A particle in a convex octagon

The vertices are A(1, 0), B(3, 0), C(5, 1), D(5, 2), E(3, 5), F(1, 5), G(0, 2) and H(0, 1). Bound the lowest eigenvalue λ of the continuum −∇² with hard walls.

Bounds are rounded outwards (lower ones down, upper ones up), and mean energies are rounded up. Gaps and errors come from the printed bounds.

Each side has a linear function d that vanishes on it, and a point's distance from it is d/|∇d|.

side | function | length | value at (2, 2) | length/distance
AB | d₁ = y | 2 | 2 | 1
BC | d₂ = 2y + 3 − x | √5 | 5 | 1
CD | d₃ = 5 − x | 1 | 3 | 1/3
DE | d₄ = 19 − 3x − 2y | √13 | 9 | 13/9
EF | d₅ = 5 − y | 2 | 3 | 2/3
FG | d₆ = 3x + 2 − y | √10 | 6 | 5/3
GH | d₇ = x | 1 | 2 | 1/2
HA | d₈ = x + y − 1 | √2 | 3 | 2/3

The area is S = 19, the perimeter P = 16.418, and the last column adds up to Q = 7.2778. As 3d₁ + d₄ + d₆ = 21, the inradius is R ≤ 21/(3 + √13 + √10) ≤ 2.150. With j = 2.4048255… the first zero of J₀, the classical inequalities for convex regions give:

name | inequality | bound
Hersch | λ ≥ (π/2R)² | 0.5337
Makai | λ ≥ (πP/4S)² | 0.4605
Faber–Krahn | λ ≥ πj²/S | 0.9562
Pólya–Szegő | λ ≤ j²Q/2S | 1.108
Pólya | λ ≤ (πP/2S)² | 1.843

Next, |∇ψ|² = (2/3)(∂yψ)² + (1/7)(2∂xψ − ∂yψ)² + (1/21)(3∂xψ + 2∂yψ)². The longest chords in these directions are 5×(0, 1) (between F and A), (16/7)×(2, −1) (between C and (3/7, 23/7)) and (17/13)×(3, 2) (between H and (51/13, 47/13)). On a chord t×v, the squared derivative along v costs at least π²/t², so λ ≥ π²(2/75 + 7/256 + 169/6069) ≥ 0.8078.

Barta's bound is the infimum of −∇²φ/φ for a positive φ. With φ = d₁^0.2 d₂^0.8 d₃^0.5 d₄^0.5 d₅^0.7 d₆^0.8 d₇^0.2 d₈^0.5 that ratio is

0.16/d₁² + 0.8/d₂² + 0.25/d₃² + 3.25/d₄² + 0.21/d₅² + 1.6/d₆² + 0.16/d₇² + 0.5/d₈² − 0.64/(d₁d₂) + 0.4/(d₁d₄) + 0.28/(d₁d₅) + 0.32/(d₁d₆) − 0.2/(d₁d₈) − 0.8/(d₂d₃) + 0.8/(d₂d₄) + 2.24/(d₂d₅) + 6.4/(d₂d₆) + 0.32/(d₂d₇) − 0.8/(d₂d₈) − 1.5/(d₃d₄) + 2.4/(d₃d₆) + 0.2/(d₃d₇) + 0.5/(d₃d₈) − 1.4/(d₄d₅) + 5.6/(d₄d₆) + 0.6/(d₄d₇) + 2.5/(d₄d₈) − 1.12/(d₅d₆) + 0.7/(d₅d₈) − 0.96/(d₆d₇) − 1.6/(d₆d₈) − 0.2/(d₇d₈).

Exact Bernstein coefficients on 15 triangles show it to be at least 0.753. At (2.3, 2.2), where d = (2.2, 5.1, 2.7, 7.7, 2.8, 6.7, 2.3, 3.5), it is 0.7553. This bound is below Faber–Krahn's.

Crouzeix–Raviart elements prove λ₂ ≥ 2.36, so Temple's bound is mean − variance/(2.36 − mean). The trial states are d₁d₂d₃d₄d₅d₆d₇d₈ times a polynomial. The mean energy and variance below belong to the polynomial that is best for Temple, and Rayleigh's upper bound has its own.

degree | terms | mean | variance | Temple | Rayleigh | gap/Rayleigh | time
0 | 1 | 1.1914 | 0.669 | 0.618 | 1.1914 | 48% | 10 ms
1 | 3 | 1.237 | 0.683 | 0.628 | 1.139 | 45% | 10 ms
2 | 6 | 1.188 | 0.602 | 0.674 | 1.065 | 37% | 20 ms
4 | 15 | 1.254 | 0.503 | 0.799 | 1.034 | 23% | 30 ms
6 | 28 | 1.284 | 0.451 | 0.864 | 1.024 | 16% | 40 ms
8 | 45 | 1.3044 | 0.425 | 0.901 | 1.0199 | 12% | 70 ms

Lehmann–Goerisch with 1146 quintic finite-element functions gives 1.017212 ≤ λ ≤ 1.017214. Measured from the latter, Temple's error at degree 8 is about 43 times Rayleigh's. At G, with 161.6°, ψ grows as r^1.11, but these polynomials as r².